TE gap above band 2 of a square photonic crystal of round holes, with plane group p4mm

Light in the plane of an infinite crystal obeys −∇·(∇H/ε) = (2πν)² H, for the field perpendicular to the plane, where ν is 1 over the vacuum wavelength. The cell is spanned by perpendicular vectors of length 1. With centres in fractional coordinates, ε = 1 in a disc of radius 0.44 centred at (1/2, 1/2); and ε = 12 elsewhere. Bound max ν₂(k) and min ν₃(k) over the Brillouin zone.

Bounds, including that on |k|, are rounded outwards (lower ones down, upper ones up). So are the percentages that bound gap/midgap, which come from the printed bounds on ν.

Wave vectors are listed in the reciprocal basis, so exp(2πi G·r) is periodic for integers G = (h, j), and |G|² = h² + j². The discs fill f = π×0.44² ≈ 0.6082 of the cell. So 1/ε has mean 0.6409 and Fourier coefficients (11/12) × f F S, where F = 2J₁(x)/x at x = 2π|G| × radius, and S is the mean of exp(−2πi G·r) over the centres. These are the first few, with each entry calculated from unrounded values:

G | G² | x | F | S | coefficient
(1, 0) | 1 | 2.76 | 0.305 | −1 | −0.1699
(1, 1) | 2 | 3.91 | −0.016 | 1 | −0.0089
(2, 0) | 4 | 5.53 | −0.123 | 1 | −0.0685
(2, 1) | 5 | 6.18 | −0.077 | −1 | 0.0428
(2, 2) | 8 | 7.82 | 0.052 | 1 | 0.0292
(3, 0) | 9 | 8.29 | 0.064 | −1 | −0.0357
(3, 1) | 10 | 8.74 | 0.061 | 1 | 0.0341

Write [g] for a function's matrix in the kept plane waves. Ritz's method, with [1/ε], gives upper bounds. By Cauchy–Schwarz, multiplication by a positive g is at least the operator that is [1/g]⁻¹ on those waves and 0 on the rest. Apply that to g = 1/ε − 1/c, with a constant c > 12. The omitted waves then decouple and see ε = c. So replacing [1/ε] by 1/c + [1/g]⁻¹ gives lower bounds, so long as each omitted wave has |k + G|² ≥ cν².

For example, at k = (1/2, 0) keep the two waves with |k + G|² = 0.25, the next having 1.25. The better standing wave puts 0.6082 − 0.1854 of its squared gradient in the discs, so its Ritz value is ν² ≈ 0.25×(0.4228/1 + 0.5772/12), and ν₁ ≤ 0.344. For ν = 0.174, c ≈ 41.29, and the replacement's smaller eigenvalue is 1/c + 1/(0.4228×1.0248 + 0.5772×16.916) ≈ 0.1223, at least ν²/|k|² ≈ 0.1211. So ν₁ ≥ 0.174 there.

Symmetry and time reversal leave 1/8 of the zone, a triangle with corners Γ = (0, 0), X = (1/2, 0) and M = (1/2, 1/2). There |k| ≤ 0.708, so c = (least omitted |G| − 0.708)²/0.57², rounded down, serves up to ν = 0.57. The usual inverse rule, [ε]⁻¹, is the limit c → ∞, which has no such guarantee. Where a coarse search puts the edges:

waves | next G² | c | ν₂ at Γ | ν₃ at M | ν₃ by the inverse rule | time
21 | 8 | 13.8 | [0.359, 0.508] | [0.397, 0.524] | 0.456 | 5 ms
61 | 20 | 43.6 | [0.397, 0.442] | [0.456, 0.500] | 0.462 | 9 ms
193 | 64 | 163 | [0.401, 0.421] | [0.464, 0.486] | 0.465 | 49 ms
593 | 193 | 535 | [0.401, 0.413] | [0.467, 0.479] | 0.467 | 0.6 s

With 593 waves, the symmetry points and corners have:

k | vacuum ν² | ν₂ | ν₃
Γ | 0, 1 (×4) | [0.401, 0.413] | [0.514, 0.530]
X | 1/4 (×2), 5/4 (×4) | [0.323, 0.334] | [0.532, 0.551]
M | 1/2 (×4) | [0.341, 0.354] | [0.467, 0.479]

The quadratic form is convex in k. So on a triangle, the top Ritz value in the centre's two lowest states is greatest at a corner, and bounds ν₂ from above. Five triangles give ν₂ ≤ 0.419:

corners | its ν there
Γ, (1/8, 0), (1/8, 1/8) | 0.419, 0.407, 0.404
(1/8, 0), (1/4, 0), (1/8, 1/8) | 0.406, 0.387, 0.405
(1/8, 1/8), (1/4, 0), (1/4, 1/4) | 0.403, 0.392, 0.380
(1/4, 0), X, (1/4, 1/4) | 0.386, 0.338, 0.396
(1/4, 1/4), X, M | 0.391, 0.344, 0.397

For ν₃, take the lower-bound form, replace it by its tangent in k at the centre, and add a large penalty, of rank two, on its own two lowest states there. The least eigenvalue is then at most ν₃², and concave in k, so it's least at a corner. Five triangles give ν₃ ≥ 0.453:

corners | its ν there
Γ, X, (1/4, 1/4) | 0.466, 0.492, 0.470
(1/4, 1/4), X, (1/2, 1/4) | 0.456, 0.526, 0.485
(1/4, 1/4), (1/2, 1/4), (3/8, 3/8) | 0.480, 0.474, 0.467
(3/8, 3/8), (1/2, 1/4), (1/2, 3/8) | 0.461, 0.486, 0.471
(3/8, 3/8), (1/2, 3/8), M | 0.469, 0.469, 0.453

Now bisect the worst cell repeatedly, each half keeping its parent's bound if that is better.

triangles | max ν₂ ≤ | min ν₃ ≥ | gap/midgap ≥ | time
1 + 1 | 0.485 | 0.304 | not proved | 0.3 s
5 + 5 | 0.419 | 0.453 | 7.7% | 1.5 s
20 + 20 | 0.413 | 0.466 | 12.0% | 7.5 s

So 0.413 < ν < 0.466 has no TE mode. Conversely ν₂ ≥ 0.401 at Γ and ν₃ ≤ 0.479 at M, which encloses both edges and limits the ratio to 17.8%. Before rounding, the cutoff's uncertainty in those two levels makes up nearly all of the enclosures' combined width. Those two Ritz states hold 92% and 43% of their electric energy where ε = 12.

TM modes fill this gap: band 4 runs from below 0.386 at Γ to above 0.513 at M.

With 293 waves and other sizes:

radius | max ν₂ | min ν₃
0.38 | [0.352, 0.362] | [0.388, 0.407]
0.42 | [0.381, 0.395] | [0.439, 0.458]
0.46 | [0.424, 0.443] | [0.489, 0.506]
0.5 | [0.500, 0.548] | [0.531, 0.548]